A one-dimensional mixture of three Bose gases and one Fermi gas with contact repulsion

Spinless particles fill an infinite line, with ħ = 1, total density 1 and pair potentials λc δ(x − x′). We bound the ground-state energy per particle, E, at λ = 0.05, 0.1, 1 and 2.

Species | Density | Mass | c with A | c with B | c with C | c with D
A (boson) | 0.2 | 1 | 4 | 4 | 0 | 1
B (boson) | 0.1 | 2 | 4 | 6 | 5 | 3
C (boson) | 0.3 | 4 | 0 | 5 | 6 | 4
D (fermion) | 0.4 | 1.25 | 1 | 3 | 4 | –

Bounds on E and e(γ) are rounded outwards (lower ones down, upper ones up). Gaps come from the printed numbers.

A Lieb–Liniger gas of density n, inverse mass μ and coupling g has the energy density μn³e(γ)/2, with γ = g/(μn). Here e rises from γ at weak coupling to π²/3, and is enclosed from its integral equation, at the unrounded γ. The lowest state of any symmetry is bosonic, so this is a lower bound for any set of species that share μ and g. Split H into such pieces, where the μ's of those that hold a species add to at most its 1/mass, and the g's of those that hold a pair to at most its λc. The pieces' energies add to a lower bound. Like fermions never meet, so their coupling counts as ∞.

λ | Piece | n | μ | g | γ | e(γ) ≥ | Energy
0.05 | BCD | 0.8 | 0.075 | 0.15 | 2.50 | 1.211 | 0.02325
0.05 | AB | 0.3 | 0.27 | 0.05 | 0.617 | 0.4358 | 0.00159
0.05 | AD | 0.6 | 0.016 | 0.05 | 5.21 | 1.802 | 0.00311
0.05 | BC | 0.4 | 0.154 | 0.1 | 1.62 | 0.9115 | 0.00449
0.05 | CD | 0.7 | 0.0204 | 0.05 | 3.50 | 1.475 | 0.00516
0.05 | A | 0.2 | 0.714 | 0.1 | 0.700 | 0.4828 | 0.00138
0.05 | D | 0.4 | 0.6886 | ∞ | ∞ | 3.289 | 0.07247
So E ≥ 0.1114. Unused coupling: AB 0.15.
0.1 | BCD | 0.8 | 0.13 | 0.3 | 2.88 | 1.321 | 0.0440
0.1 | AB | 0.3 | 0.29 | 0.12 | 1.38 | 0.8120 | 0.0032
0.1 | AD | 0.6 | 0.031 | 0.1 | 5.38 | 1.828 | 0.0061
0.1 | BC | 0.4 | 0.08 | 0.18 | 5.63 | 1.865 | 0.0048
0.1 | CD | 0.7 | 0.033 | 0.1 | 4.33 | 1.649 | 0.0093
0.1 | A | 0.2 | 0.679 | 0.18 | 1.33 | 0.7889 | 0.0021
0.1 | C | 0.3 | 0.007 | 0.02 | 9.52 | 2.275 | 0.0002
0.1 | D | 0.4 | 0.606 | ∞ | ∞ | 3.289 | 0.0638
So E ≥ 0.133. Unused coupling: AB 0.28, BC 0.02.
1 | ABD | 0.7 | 0.32 | 1 | 4.46 | 1.675 | 0.0919
1 | BCD | 0.8 | 0.18 | 2 | 13.9 | 2.526 | 0.1164
1 | CD | 0.7 | 0.0692 | 2 | 41.3 | 2.993 | 0.0355
1 | A | 0.2 | 0.68 | 3 | 22.1 | 2.769 | 0.0075
1 | C | 0.3 | 0.0008 | 2 | 8330 | 3.288 | 0.00004
1 | D | 0.4 | 0.2308 | ∞ | ∞ | 3.289 | 0.0243
So E ≥ 0.275. Unused coupling: AB 3, BB 3, BC 3.
2 | ABD | 0.7 | 0.27 | 1.3 | 6.88 | 2.028 | 0.0939
2 | BCD | 0.8 | 0.225 | 4.7 | 26.1 | 2.841 | 0.1636
2 | AD | 0.6 | 0.22 | 0.7 | 5.30 | 1.817 | 0.0432
2 | CD | 0.7 | 0.0248 | 3.25 | 187 | 3.220 | 0.0137
2 | A | 0.2 | 0.51 | 6 | 58.8 | 3.077 | 0.0063
2 | B | 0.1 | 0.005 | 6 | 12000 | 3.288 | 8×10⁻⁶
2 | C | 0.3 | 0.0002 | 4.05 | 67500 | 3.288 | 9×10⁻⁶
2 | D | 0.4 | 0.0602 | ∞ | ∞ | 3.289 | 0.0063
So E ≥ 0.327. Unused coupling: AB 6.7, BC 5.3, CD 0.05.

From above, a group of species shares one Lieb–Liniger wavefunction, with μ averaged over its particles and g over its pairs. Groups that overlap are independent, and add the mean field λc n n′ for each two of their species. Separate domains divide the line; n is then the density inside one, and its energy is weighted by its share.

λ | Group | Domain (share) | n | μ | g | γ | e(γ) ≤ | Energy
0.05 | A | 1 (1) | 0.2 | 1 | 0.2 | 1.00 | 0.6393 | 0.00256
0.05 | BC | 1 (1) | 0.4 | 5/16 | 9/32 | 2.25 | 1.135 | 0.01135
0.05 | D | 1 (1) | 0.4 | 0.8 | ∞ | ∞ | 3.290 | 0.08422
Mean field adds 0.03800, so E ≤ 0.1362.
0.1 | A | 1 (1) | 0.2 | 1 | 0.4 | 2.00 | 1.051 | 0.0042
0.1 | BC | 1 (1) | 0.4 | 5/16 | 9/16 | 4.50 | 1.682 | 0.0168
0.1 | D | 1 (1) | 0.4 | 0.8 | ∞ | ∞ | 3.290 | 0.0842
Mean field adds 0.0760, so E ≤ 0.182.
1 | A | 1 (0.32) | 0.625 | 1 | 4 | 6.40 | 1.972 | 0.0770
1 | C | 1 (0.32) | 15/16 | 0.25 | 6 | 25.6 | 2.834 | 0.0934
1 | B | 2 (0.11) | 10/11 | 0.5 | 6 | 13.2 | 2.496 | 0.0516
1 | D | 3 (0.57) | 40/57 | 0.8 | ∞ | ∞ | 3.290 | 0.2592
So E ≤ 0.482.
2 | A | 1 (0.34) | 10/17 | 1 | 8 | 13.6 | 2.514 | 0.0870
2 | C | 1 (0.34) | 15/17 | 0.25 | 12 | 54.4 | 3.062 | 0.0894
2 | B | 2 (0.11) | 10/11 | 0.5 | 12 | 26.4 | 2.846 | 0.0588
2 | D | 3 (0.55) | 8/11 | 0.8 | ∞ | ∞ | 3.290 | 0.2784
So E ≤ 0.514.

Method | λ = 0.05 | λ = 0.1 | λ = 1 | λ = 2
E ≥, pieces of one species (0.03 s per λ) | 0.0926 | 0.096 | 0.106 | 0.107
E ≥, pieces of up to two species (0.09 s) | 0.1066 | 0.124 | 0.237 | 0.270
E ≥, pieces of up to three species (0.1 s) | 0.1114 | 0.133 | 0.275 | 0.327
E ≥, pieces of up to four species (0.1 s) | 0.1114 | 0.133 | 0.275 | 0.327
E ≤, all independent | 0.1382 | 0.188 | 1.017 | 1.928
E ≤, one group | 1.0610 | 1.061 | 1.061 | 1.061
E ≤, all apart | 0.2936 | 0.381 | 0.766 | 0.854
E ≤, best grouping | 0.1362 | 0.182 | 0.482 | 0.514
best gap/upper bound | 18% | 27% | 43% | 36%